Building Bazley's bound for ¹A₁, ³A₁ and ³B₂ in LiH₂³⁺ (isosceles triangle with apex angle 90°, R = 1.25 bohr)

Two electrons move in the continuum around fixed nuclei: H(1) and H(2) are each a distance R from Li, at an angle of 90°, where R = 1.25. In atomic units Ĥ = h₁ + h₂ + 1/r₁₂, with h = −∇²/2 − 1/r_H(1) − 3/r_Li − 1/r_H(2). Energies omit the nuclear repulsion, 2·3/1.25 + 1/1.768 ≈ 5.366. The point group is C2v, with H(1) at (0, 0.88, −0.53), Li at (0, 0, 0.35) and H(2) at (0, −0.88, −0.53). In each of the sectors ¹A₁ (totally symmetric), ³A₁ and ³B₂ (transforming like y), the levels are E₀ ≤ E₁ ≤ …, with each multiplet counted once. Which configurations carry the lower bound on E₀?

Bounds are rounded outwards (lower ones down, upper ones up). Gaps and percentages come from the printed numbers.

The states of h below −0.97 are counted by the eigenvalues above 1 of its Birman–Schwinger kernel. Expanding that in 1518 Sturmians, with a bound on the rest, shows that eigenvalue number 15 is at most 0.921, so there are only 14: 7×a₁ + 3×b₂ + 3×b₁ + a₂. Gaussian orbitals |i⟩ approximate those, and 4×b₂ + 7×a₁ + 3×b₁ + a₂ more, marked °, allow for correlation. Bounds on their residuals prove h ≥ Σ eᵢ|i⟩⟨i| − 0.97(1 − P), where P projects on all 29. These are the main ones used below, with their radius about the centre of charge, their mean inverse distance from each kind of centre (which shows where they sit) and their e:

orbital | √⟨r²⟩ | ⟨1/r_H(1)⟩ | ⟨1/r_Li⟩ | e
1a₁ | 0.655 | 0.83 | 2.98 | −6.123
2a₁ | 1.28 | 1.04 | 1.02 | −2.937
1b₂ | 1.35 | 1.01 | 0.89 | −2.779
3a₁ | 1.9 | 0.52 | 0.88 | −2.085
2b₂ | 2.1 | 0.63 | 0.62 | −1.493
4a₁ | 2.3 | 0.58 | 0.52 | −1.431
5a₁ | 2.5 | 0.51 | 0.54 | −1.334
6a₁ | 2.8 | 0.45 | 0.49 | −1.287
3b₂ | 3.0 | 0.45 | 0.45 | −1.254
7a₁ | 3.7 | 0.31 | 0.43 | −1.052
8a₁° | 2.5 | 0.62 | 0.77 | −0.599
10a₁° | 2.7 | 0.56 | 0.72 | −0.468
5b₂° | 2.3 | 1.07 | 0.71 | −0.392
11a₁° | 2.5 | 0.63 | 0.78 | −0.336
7b₂° | 1.2 | 1.23 | 1.30 | 1.024
13a₁° | 1.2 | 1.26 | 1.67 | 1.775
14a₁° | 1.1 | 0.79 | 3.96 | 3.326

Without repulsion a configuration has its bare energy, the sum of its e. A state with an electron outside P is only known to lie above −6.123 − 0.97 = −7.093, a ceiling on every bound from these orbitals. Bazley's projection restores part of the repulsion: by Cauchy–Schwarz, 1/r₁₂ is at least the operator that is (Q r₁₂ Q)⁻¹ on a set Q of configurations and 0 elsewhere, so that replacement lowers every level. A bound is set either by an eigenvalue of the matrix inside Q or by something left outside. Q starts from the lowest configuration. Each later step adds the lowest one outside if that holds the bound down, and otherwise the one that gains most at that step. The first few give a certificate: with their bare energies D on a diagonal and a rounded matrix M ≥ Q r₁₂ Q, completing squares in D + M⁻¹ − x leaves as many negative ones as there are eigenvalues below x. That is done with the exact M⁻¹ and shown rounded, without terms under 0.0005, and rounding M and x can leave it a little below the table's row for the same configurations. The conclusions use each table's last row, and not these short certificates.

¹A₁ has 14·15/2 (a₁⊗a₁) + 7·8/2 (b₂⊗b₂) + 6·7/2 (b₁⊗b₁) + 2·3/2 (a₂⊗a₂) = 157 configurations. From above, 128 correlated Gaussians give −10.5368, which leaves 1.7092 to recover from bare (1a₁)².

added to Q | its bare energy | bound set by | E₀ ≥ | recovered
(1a₁)² | −6.123 − 6.123 = −12.246 | Q's matrix | −10.884 | 79.7%
1a₁ 2a₁ | −6.123 − 2.937 = −9.060 | Q's matrix | −10.854 | 81.4%
1a₁ 3a₁ | −6.123 − 2.085 = −8.208 | Q's matrix | −10.828 | 83.0%
1a₁ 14a₁° | −6.123 + 3.326 = −2.797 | Q's matrix | −10.802 | 84.5%
1a₁ 10a₁° | −6.123 − 0.468 = −6.591 | Q's matrix | −10.792 | 85.1%
1a₁ 7a₁ | −6.123 − 1.052 = −7.175 | Q's matrix | −10.776 | 86.0%
1a₁ 11a₁° | −6.123 − 0.336 = −6.459 | Q's matrix | −10.762 | 86.8%
all 157 |  | Q's matrix | −10.642 | 93.8%

For the first three, with x = −10.831:

rows of M | rows of M⁻¹, to four decimals | diagonal of D + M⁻¹ − x
0.735  −0.173  −0.177 | 1.4337  0.1686  0.1391 | 0.0187
−0.173  1.363  0.131 | 0.1686  0.7591  −0.0418 | 2.5301
−0.177  0.131  1.666 | 0.1391  −0.0418  0.6183 | 3.2413

The quadratic form is about 3.241(v₃ + 0.043v₁ − 0.013v₂)² + 2.530(v₂ + 0.067v₁)² + 0.0013v₁². Outside Q nothing is below 1a₁ 4a₁ at −7.554, so E₀ ≥ −10.831, against the table's −10.828.

³A₁ has 14·13/2 (a₁⊗a₁) + 7·6/2 (b₂⊗b₂) + 6·5/2 (b₁⊗b₁) + 2·1/2 (a₂⊗a₂) = 128 configurations. From above, 256 correlated Gaussians give −8.3125, which leaves 0.7475 to recover from bare 1a₁ 2a₁.

added to Q | its bare energy | bound set by | E₀ ≥ | recovered
1a₁ 2a₁ | −6.123 − 2.937 = −9.060 | Q's matrix | −8.388 | 89.9%
1a₁ 5a₁ | −6.123 − 1.334 = −7.457 | Q's matrix | −8.382 | 90.7%
1a₁ 8a₁° | −6.123 − 0.599 = −6.722 | Q's matrix | −8.376 | 91.5%
1a₁ 6a₁ | −6.123 − 1.287 = −7.410 | Q's matrix | −8.370 | 92.3%
2a₁ 3a₁ | −2.937 − 2.085 = −5.022 | Q's matrix | −8.365 | 93.0%
1a₁ 4a₁ | −6.123 − 1.431 = −7.554 | Q's matrix | −8.362 | 93.4%
1a₁ 13a₁° | −6.123 + 1.775 = −4.348 | Q's matrix | −8.358 | 93.9%
all 128 |  | Q's matrix | −8.322 | 98.7%

For the first three, with x = −8.377:

rows of M | rows of M⁻¹, to four decimals | diagonal of D + M⁻¹ − x
1.489  −0.218  −0.154 | 0.6900  0.0777  0.0677 | 0.0070
−0.218  2.440  −0.578 | 0.0777  0.4453  0.1206 | 1.3653
−0.154  −0.578  2.234 | 0.0677  0.1206  0.4835 | 2.1385

The quadratic form is about 2.138(v₃ + 0.032v₁ + 0.056v₂)² + 1.359(v₂ + 0.054v₁)² + 0.0008v₁². Outside Q nothing is below 1a₁ 3a₁ at −8.208, so E₀ ≥ −8.377, against the table's −8.376.

³B₂ has 14·7 (a₁⊗b₂) + 6·2 (b₁⊗a₂) = 110 configurations. From above, 256 correlated Gaussians give −8.1466, which leaves 0.7554 to recover from bare 1a₁ 1b₂.

added to Q | its bare energy | bound set by | E₀ ≥ | recovered
1a₁ 1b₂ | −6.123 − 2.779 = −8.902 | Q's matrix | −8.226 | 89.5%
1a₁ 3b₂ | −6.123 − 1.254 = −7.377 | Q's matrix | −8.213 | 91.2%
1a₁ 5b₂° | −6.123 − 0.392 = −6.515 | Q's matrix | −8.202 | 92.7%
1b₂ 3a₁ | −2.779 − 2.085 = −4.864 | Q's matrix | −8.195 | 93.6%
1a₁ 7b₂° | −6.123 + 1.024 = −5.099 | Q's matrix | −8.191 | 94.1%
2a₁ 1b₂ | −2.937 − 2.779 = −5.716 | Q's matrix | −8.190 | 94.3%
2a₁ 2b₂ | −2.937 − 1.493 = −4.430 | Q's matrix | −8.188 | 94.5%
all 110 |  | Q's matrix | −8.156 | 98.8%

For the first three, with x = −8.203:

rows of M | rows of M⁻¹, to four decimals | diagonal of D + M⁻¹ − x
1.478  −0.334  −0.185 | 0.7125  0.1048  0.0977 | 0.0135
−0.334  2.924  −0.701 | 0.1048  0.3872  0.1384 | 1.2132
−0.185  −0.701  2.101 | 0.0977  0.1384  0.5307 | 2.2187

The quadratic form is about 2.219(v₃ + 0.044v₁ + 0.062v₂)² + 1.205(v₂ + 0.082v₁)² + 0.0011v₁². Outside Q nothing is below 1a₁ 2b₂ at −7.616, so E₀ ≥ −8.203, against the table's −8.202.

Taking out of the full Q every configuration with an orbital of one symmetry lowers the bounds by:

orbitals | ¹A₁ | ³A₁ | ³B₂
a₁ | 1.604 (to bare (1a₁)²) | 0.738 (to bare 1a₁ 2a₁) | 0.746 (to bare 1a₁ 1b₂)
b₂ | 0.023 | 0.006 | 0.746 (to bare 1a₁ 1b₂)
b₁ | 0.024 | 0.003 | 0.004
a₂ | under 0.001 | under 0.001 | 0.004

The full bounds took 16 s. In the vector that attains each (uncertified), the slack comes from the projected repulsion and from replacing h by e. Those two parts reach from the unrounded bound up to that vector's own true energy, and so need not add up to the gap to the Gaussians' upper bound. That gap is also given relative to the ionization energy (the ion's ground energy, from a separate trial function, less this level's upper bound: −6.122 + 10.536 = 4.414 for ¹A₁, −6.122 + 8.312 = 2.190 for ³A₁, −6.122 + 8.146 = 2.024 for ³B₂).

sector | leading weights | true − projected repulsion | ⟨h₁ + h₂⟩ − bare | gap
¹A₁ | (1a₁)² 0.978, 1a₁ 2a₁ 0.010, 1a₁ 3a₁ 0.0059 | 1.6204 − 1.5086 = 0.1118 | 0.0064 | 0.1052 (2.4%)
³A₁ | 1a₁ 2a₁ 0.983, 1a₁ 5a₁ 0.0037, 1a₁ 3a₁ 0.0036 | 0.7147 − 0.7080 = 0.0067 | 0.0057 | 0.0095 (0.43%)
³B₂ | 1a₁ 1b₂ 0.983, 1a₁ 3b₂ 0.010, 1a₁ 2b₂ 0.0023 | 0.7208 − 0.7142 = 0.0066 | 0.0053 | 0.0094 (0.46%)